The vorticity at which a superconducting disc nucleates in a uniform field

The linearized Ginzburg–Landau operator H = (−i∇ − A)² acts on the continuum disc r < 1, with ∂ψ/∂r = 0 at r = 1. The field is B = 2, plus a line of 2/3 flux quanta at the centre, where ψ vanishes, so A_φ = (2/3)/r + r. Which angular factor e^(imφ) has the lowest level E, and what is E?

Bounds, including those on the potential, are rounded outwards (lower ones down, upper ones up). Gaps come from the printed numbers.

The enclosed flux is Φ = 2/3 + r² quanta, and sector m has the potential (m − Φ)²/r². Since 2/3 ≤ Φ ≤ 5/3, any m < 0 or m > 2 has a higher potential everywhere than the nearer of those two, and can't be lowest. Put x = r² and write the radial function as r^|m − 2/3| f(x). For f > 0 obeying the boundary conditions, a sector's lowest level lies within the range of Hf/f (Barta). When its numerator and denominator are expanded in x^j(1 − x)^(n − j), with n the larger degree, Hf/f is a weighted mean of the ratios of their coefficients. Numerical solutions suggest separating the sectors at 2.1.

The potential alone exceeds 2.6 for m = 0.

m = 1: Hf = [−12x f″ − 16f′ − (2 − 3x)f]/3, with f′(1) = −(1/6)f(1).
  f = 7 − x, f′ = −1,
  Hf/f = (2 + 23x − 3x²)/(21 − 3x).
The ratios are 2/21 ≈ 0.10, 27/39 ≈ 0.69, 22/18 ≈ 1.22, all below 2.1.

m = 2: Hf = [−12x f″ − 28f′ − (8 − 3x)f]/3, with f′(1) = −(2/3)f(1).
  f = 11 − 6x + x², f′ = −6 + 2x,
  Hf/f = (80 + x − 26x² + 3x³)/(33 − 18x + 3x²).
The ratios are 80/33 ≈ 2.42, 241/81 ≈ 2.98, 216/66 ≈ 3.27, 58/18 ≈ 3.22, all above 2.1.

So the ground state has m = 1. Polynomials fitted to flatten Hf/f about the numerical energies, checked exactly, for it and for m = 2, which lies about 2.36 higher:
degree | E ≥ | E ≤ | m = 2 level ≥ | ≤ | E's gap/splitting | seconds
3 | 0.7027 | 0.7076 | 3.053 | 3.077 | 0.0021 | 0.01
4 | 0.70510 | 0.70524 | 3.06445 | 3.06531 | 5.9e-5 | 0.01
6 | 0.705174621 | 0.705174713 | 3.06488008 | 3.06488073 | 3.9e-8 | 0.02

The candidate sectors' lowest levels are about 3.877 (m = 0), 0.705 (m = 1) and 3.065 (m = 2). The commutator bound H ≥ B would claim 2, which is false here: it omits a boundary term.

The lowest sector as B is scaled, with the flux line fixed:
factor | m | lower | upper
0.3 | 1 | 0.6773 | 0.6774
0.55 | 1 | 0.6267 | 0.6268
0.85 | 1 | 0.6550 | 0.6551
1 | 1 | 0.7051 | 0.7052
1.1 | 1 | 0.7517 | 0.7518
So E is lower at factor 0.55 than at 0.3, although the field is stronger.